Bounds on ground-state correlations in the infinite-U Hubbard model on the distorted diamond chain at n = 1/3

Spin-½ electrons move on an infinite one-dimensional lattice with sites A, B and C in each cell, and the operators c are projected so that no site is doubly occupied. Each cell's bonds, with the far end's cell offset in brackets, are of two types:
  α (strong sides): A–B, C–A(1), with t = 1
  β (weak sides): A–C, B–A(1), with t = 0.5
Coordination numbers are 4 for A, and 2 for B and C.

  H = −Σ_bonds t T_ij,

with T_ij = Σ_σ (c†_iσ c_jσ + h.c.) and n_i = n_i↑ + n_i↓. There are n = 1/3 electrons per site, or 1 per cell, and e is the ground-state energy per site. What can be proved about ⟨S(A0)·S(B0)⟩ and ⟨T(A0,C0)⟩, with S_i the spin at i, and about other local means, in any ground state averaged over the translations and point symmetries of H? Sites are named by position, so B1 is site B of cell 1.

Bounds and proved ranges are rounded outwards (lower ends down, upper ends up), and a tiny safety margin can shift even round values. Percentages and ratios come from the printed numbers.

Averaging also over spin rotations changes none of the means bounded here. The state's expectation values (moments) have the given density, and obey four more kinds of constraint. Minimizing and maximizing a mean over all symmetric moments that do so is a semidefinite program, whose dual certifies the range.

Positivity: ⟨O†O⟩ ≥ 0 for every O on one bond, and for all linear combinations of the following. Operators are taken from windows: those of radius 0 to 3, counted in bonds, around the site B0 hold 1, 3, 8 and 10 sites. The largest supplies c_i. That of radius 2 supplies S_i; n_i; c†_i c_j; c_i c_j; ñ_i c_j; S_i c_j; S_i S_j. Here a pair i, j is a bond; ñ_i = n_i − 2/3. Adjoints and all spin components are included. Positivity is also imposed for all O on the sites A0 B0 C0 A1 B1. These involve 795 moments and give e ≥ −0.5500.

Energy: a ground state lies below every trial state. Uncorrelated sites, filled at random, have energy 0. A Fermi sea with one fixed spin direction on each site (a net spin of 0.17 per site) gives e ≤ −0.5013. Matrix-product states of bond dimension 16 and 40 give e ≤ −0.5298 and −0.5303. So the moments' energy is held below −0.5303.

Stationarity: ⟨[H, O]⟩ = 0 for every number-conserving O. A search among O of low degree gave 15 independent equations with no new moments, raising the bound to −0.5496. Examples follow. We write S_ij = ½ c†_i σ c_j + h.c. (σ being the Pauli matrices).
O = Σ_σ c†_iσ c_jσ − h.c., with i = B1, j = A1, gives after merging equivalent terms
  −2⟨n(A1)⟩ + 2⟨n(B1)⟩ + 0.5⟨T(B1,C1)⟩ − 0.5⟨T(A1,A2)⟩ + 0.5⟨T(B0,B1)⟩ + ⟨T(C0,B1)⟩ − 0.25⟨n(A1) T(B1,C1)⟩ + ⟨S(A1)·S(B1,C1)⟩ + 0.25⟨n(B1) T(A1,A2)⟩ − ⟨S(B1)·S(A1,A2)⟩ − 0.25⟨n(A1) T(B0,B1)⟩ + ⟨S(A1)·S(B0,B1)⟩ − 0.5⟨n(A1) T(C0,B1)⟩ + 2⟨S(A1)·S(C0,B1)⟩ = 0.
From the best trial state's unrounded means these terms are about −0.95, 0.52, 0.16, −0.12, 0.11, 0.41, −0.03, −0.05, 0.01, 0.06, −0.01, −0.04, −0.01 and −0.06, which cancel to two decimals. Without stationarity, the moments found at the lowest and highest ⟨S(A0)·S(B0)⟩ make it −0.12 and 0.01.
O = Σ_σ c†_iσ c_jσ − h.c., with i = C1, j = A1, gives after merging equivalent terms
  −⟨n(A1)⟩ + ⟨n(B1)⟩ + ⟨T(B1,C1)⟩ − ⟨T(A1,A2)⟩ + 0.5⟨T(B0,C1)⟩ + ⟨T(C0,C1)⟩ − 0.5⟨n(A1) T(B1,C1)⟩ + 2⟨S(A1)·S(B1,C1)⟩ + 0.5⟨n(C1) T(A1,A2)⟩ − 2⟨S(C1)·S(A1,A2)⟩ − 0.25⟨n(A1) T(B0,C1)⟩ + ⟨S(A1)·S(B0,C1)⟩ − 0.5⟨n(A1) T(C0,C1)⟩ + 2⟨S(A1)·S(C0,C1)⟩ = 0.
From the best trial state's unrounded means these terms are about −0.47744, 0.26128, 0.32951, −0.23793, 0.05266, 0.21509, −0.05011, −0.10914, 0.02617, 0.11754, −0.00355, −0.03214, −0.01385 and −0.07810, with sum −0.00001. Without stationarity, the moments found at the lowest and highest ⟨S(A0)·S(B0)⟩ make it −0.01 and 0.05.

Stability: the state is a ground state of H − μN for some chemical potential μ, so ⟨O†[H − μN, O]⟩ ≥ 0. This is imposed for linear combinations of one-site operators from the window of radius 2. Since μ is unknown, they have to conserve N. For Hermitian O it is the sum rule ⟨[O, [H, O]]⟩ ≥ 0:
  O = n(A0) gives 2⟨T(A0,B0)⟩ + ⟨T(A0,C0)⟩ ≥ 0.

The table has the proved ranges as constraints are added, and then as some are weakened again.
constraints | ⟨S(A0)·S(B0)⟩ | ⟨T(A0,C0)⟩ | seconds
single bonds and energy | −0.0931 to 0.0311 | 0.176 to 0.708 | <0.1
positivity and energy | −0.0485 to 0.0034 | 0.225 to 0.540 | 5
+ stationarity | −0.0389 to −0.0012 | 0.274 to 0.480 | 5
+ stability | −0.0389 to −0.0012 | 0.274 to 0.480 | 4
all four, with the mean-field ceiling −0.5013 | −0.0532 to 0.0119 | 0.135 to 0.520 | 4
no energy ceiling | −0.1827 to 0.0834 | −0.001 to 0.665 | 4
no energy ceiling and no stability | −0.1827 to 0.0834 | −0.665 to 0.665 | 4
For ⟨S(A0)·S(B0)⟩, stationarity narrows the range by 27%. With no ceiling it is 7.1 times as wide. For ⟨T(A0,C0)⟩, stationarity narrows the range by 35%. With no ceiling it is 3.2 times as wide, and there stability cuts 50% of the range.

With all constraints, the proved ranges are these, beside uncertified values.
mean | bonds apart | proved range | best trial state | mean field
⟨n(B0)⟩ | 0 | 0.245 to 0.291 | 0.261 | 0.250
⟨n(A0)⟩ | 0 | 0.418 to 0.509 | 0.477 | 0.500
⟨T(A0,C0)⟩ | 1 | 0.274 to 0.480 | 0.337 | 0.183
⟨T(A0,B0)⟩ | 1 | 0.555 to 0.659 | 0.627 | 0.661
⟨T(A0,A1)⟩ | 2 | 0.121 to 0.428 | 0.238 | 0.000
⟨S(A0)·S(B0)⟩ | 1 | −0.0389 to −0.0012 | −0.0175 | 0.0040
⟨S(A0)·S(C0)⟩ | 1 | −0.082 to 0.005 | −0.046 | 0.029
⟨S(B0)·S(B1)⟩ | 2 | −0.071 to 0.015 | −0.019 | 0.016
⟨S(B0)·S(C0)⟩ | 2 | −0.077 to 0.005 | −0.037 | 0.012
⟨S(C0)·S(B1)⟩ | 2 | −0.054 to 0.009 | −0.015 | 0.007
⟨n(A0) n(C0)⟩ | 1 | 0.069 to 0.119 | 0.101 | 0.117
⟨n(A0) n(B0)⟩ | 1 | 0.018 to 0.061 | 0.031 | 0.016
⟨n(B0) n(C0)⟩ | 2 | 0.020 to 0.104 | 0.060 | 0.047
⟨n(C0) n(B1)⟩ | 2 | 0.013 to 0.082 | 0.035 | 0.027
⟨n(B0) n(B1)⟩ | 2 | 0.026 to 0.112 | 0.061 | 0.063
⟨n(B0) n(C1)⟩ | 2 | 0.005 to 0.147 | 0.066 | 0.063

The sign of the spin correlation is antiferromagnetic for ⟨S(A0)·S(B0)⟩, and left open for ⟨S(A0)·S(C0)⟩, ⟨S(B0)·S(B1)⟩, ⟨S(B0)·S(C0)⟩ and ⟨S(C0)·S(B1)⟩. The ranges prove, for instance, ⟨n(A0)⟩ > ⟨n(B0)⟩, ⟨T(A0,B0)⟩ > ⟨T(A0,C0)⟩ and ⟨n(A0) n(C0)⟩ > ⟨n(A0) n(B0)⟩. They exclude the mean-field value of 8 of these means. The energy itself is known to 3.6% of the 0.5303 gained over the uncorrelated sites: −0.5496 ≤ e ≤ −0.5303.